Second-order bounds on the electron repulsion of H₃PS

H₃PS has P–S in that order along the threefold axis z, and one H in the yz plane. It has P–H = 1.43 Å, P–S = 1.95 Å and ∠HPS = 119°. Ĥ is the Coulomb Hamiltonian of 14 electrons (20 more are frozen) in 10 orbitals: 7a₁² 8a₁² 3e⁴ 9a₁² 4e⁴ of Hartree–Fock (RHF) in cc-pVDZ, and the lowest 3 of the 4 virtual combinations closest to the STO-3G space. Its rounded integrals define a finite-basis problem, not the continuum one. Energies are in Eh, with totals counted from E(RHF) = −740.005 Eh. The Fock levels are 7a₁ −0.998 (46% on P), 8a₁ −0.820 (41% on S), 3e −0.587 (52% on H), 9a₁ −0.496 (61% on S), 4e −0.345 (90% on S), 10a₁ 0.306 (42% on S) and 5e 0.367 (55% on P). Percentages are uncertified weights of orbitals on sets of like atoms and, below, of vectors in excitations i → a of the RHF determinant (only the largest are listed).

ψ is the lowest of 2528 ¹A′ states (in Cs), and A is the electron repulsion, Σ1/r_ij over pairs of the 14 active electrons (in Eh). Operators are projected on these states. Enclose ⟨A⟩ in ψ with a width quadratic in the error of the trial states φ: the normalized Møller–Plesset wavefunctions through a given order. A sharp floor under the second level may be used. Bounds are rounded outwards. Widths are taken from the printed bounds; other table entries, intermediate steps and diagnostics use unrounded values.

As exceptions, shares of the width and ratios quoted in the text come from the printed numbers. The bound s on the sine of φ's angle to ψ is rounded up.

On the ¹A′ states, verified factorizations give A₋ = 25.42 ≤ A ≤ A₊ = 32.32. The second ¹A′ level (95% 4e → 10a₁), rounded down, is β = 0.304. A verified Cholesky factorization of Ĥ − β plus a rank-one term proves that only ψ lies below it (this step needs the whole matrix, and is not timed below). Let E and a be the means in φ, r = (Ĥ − E)φ, σ = ‖r‖ and f = (A − a)φ. By Temple and Eckart, the sine of φ's angle to ψ is at most s = σ/√(σ² + (β − E)²).

For x ⊥ φ, subtracting [Ĥ, |x⟩⟨φ| − |φ⟩⟨x|] from A leaves ⟨A⟩ unchanged since ψ is an eigenstate (the hypervirial theorem). In φ, the mean becomes a′ = a − 2⟨r, x⟩ and the spread ρ = ‖f − Kx‖, where K is Ĥ − E projected off φ. Splitting ψ along and across φ then puts ⟨A⟩ between a′ ∓ 2sρ + s²(A∓ − a′ ∓ 2σ‖x‖), and solving Kx ≈ f removes the term linear in s.

Order 3 has E = −0.0430 and σ = 0.01400, so s = 0.01400/√(0.01400² + 0.3470²) ≈ 0.0404. It has a = 27.3747, ‖f‖ = 0.9586 and ⟨r, f⟩ = −0.000359. On f, K has mean 0.81487 and root mean square 0.84033, so the best multiple is x = (0.81487/0.84033²) f = 1.15 f, with ρ = 0.9586×√(1 − (0.81487/0.84033)²) ≈ 0.234. With x minimizing ρ among m vectors f, Kf, …:
m | ms | ρ | ‖x‖ | a′ | 2sρ | lower | upper
0 | – | 0.959 | 0 | 27.3747 | 0.0773 | 27.29 | 27.47
1 | 52 | 0.234 | 1.11 | 27.3755 | 0.0189 | 27.353 | 27.403
2 | 90 | 0.112 | 1.20 | 27.3768 | 0.00901 | 27.364 | 27.394
4 | 140 | 0.0424 | 1.24 | 27.3772 | 0.00342 | 27.370 | 27.389
8 | 220 | 0.00588 | 1.26 | 27.3770 | 0.000474 | 27.373 | 27.386
16 | 410 | 6.56×10⁻⁵ | 1.26 | 27.3769 | 5.29×10⁻⁶ | 27.373 | 27.386

At m = 8 the bounds are 27.3770 − 0.000474 − 0.00163×(1.957 + 0.035) and 27.3770 + 0.000474 + 0.00163×(4.943 + 0.035). The two terms in ρ are then 7.3% of the width, against 86% at m = 0. The last x is 60% 3e → 5e, 23% 8a₁ → 10a₁ and 12% 4e → 5e, and its largest contributions to a′ − a are 0.0026 (3e → 5e), −0.0016 (4e → 5e) and 0.00087 (8a₁ → 10a₁).

Diagonalization gives 27.376972, from which these errors are counted. Each row uses the first m within 15% of its best width, and the last column divides its width by 0.0521, the distance from RHF's 27.4291 to the uncertified true 27.3770 (A₋ or A₊ marks a bound no better than that):
φ | dimension | σ | s | error of a | of the last a′ | width at m = 0 | m used | lower | upper | relative width
RHF | 1 | 0.246 | 0.629 | 0.052 | −0.017 | 5.4 | 2 | 26.0 | 29.8 | 73
order 1 | 136 | 0.0785 | 0.224 | −0.0015 | −0.0012 | 1.3 | 4 | 27.24 | 27.66 | 8.1
order 2 | 1528 | 0.0311 | 0.0894 | −0.0038 | −0.00016 | 0.41 | 8 | 27.359 | 27.419 | 1.2
order 3 | 2528 | 0.0140 | 0.0404 | −0.0023 | −3.5×10⁻⁵ | 0.18 | 8 | 27.373 | 27.386 | 0.25
order 4 | 2528 | 0.00694 | 0.0200 | −0.00099 | −8.4×10⁻⁶ | 0.081 | 16 | 27.3761 | 27.3790 | 0.056
order 6 | 2528 | 0.00218 | 0.00628 | −0.00015 | −7.4×10⁻⁷ | 0.026 | 16 | 27.37689 | 27.37717 | 0.0054
order 8 | 2528 | 0.000802 | 0.00232 | −1.8×10⁻⁵ | −9.0×10⁻⁸ | 0.0090 | 16 | 27.376961 | 27.376999 | 0.00073

From order 1 to order 8, s falls 97-fold, the plain width 140-fold and the corrected one 11000-fold. The RHF value, 27.4290719, is first excluded by order 2, and order 8 proves that correlation in this space lowers ⟨A⟩ by 0.052072 to 0.052111 Eh.

Changing P–S from 1.95 Å, with new orbitals, order 8 gives:
P–S | RHF | range | s | m | ρ | a′ | lower | upper
1.70 Å | 28.616 | [25.99, 33.34] | 0.00051 | 16 | 3.7×10⁻⁵ | 28.5588075 | 28.5588067 | 28.5588088
2.30 Å | 26.054 | [24.55, 31.09] | 0.0094 | 16 | 7.2×10⁻⁵ | 26.00427 | 26.00413 | 26.00473
2.60 Å | 25.096 | [23.8, 30.29] | 0.0097 | 16 | 0.00011 | 25.05537 | 25.05524 | 25.05586
3.10 Å | 23.839 | [22.76, 29.2] | 0.077 | 8 | 0.011 | 23.802 | 23.794 | 23.835

So ⟨A⟩ falls at each step from 1.70 Å to 3.10 Å.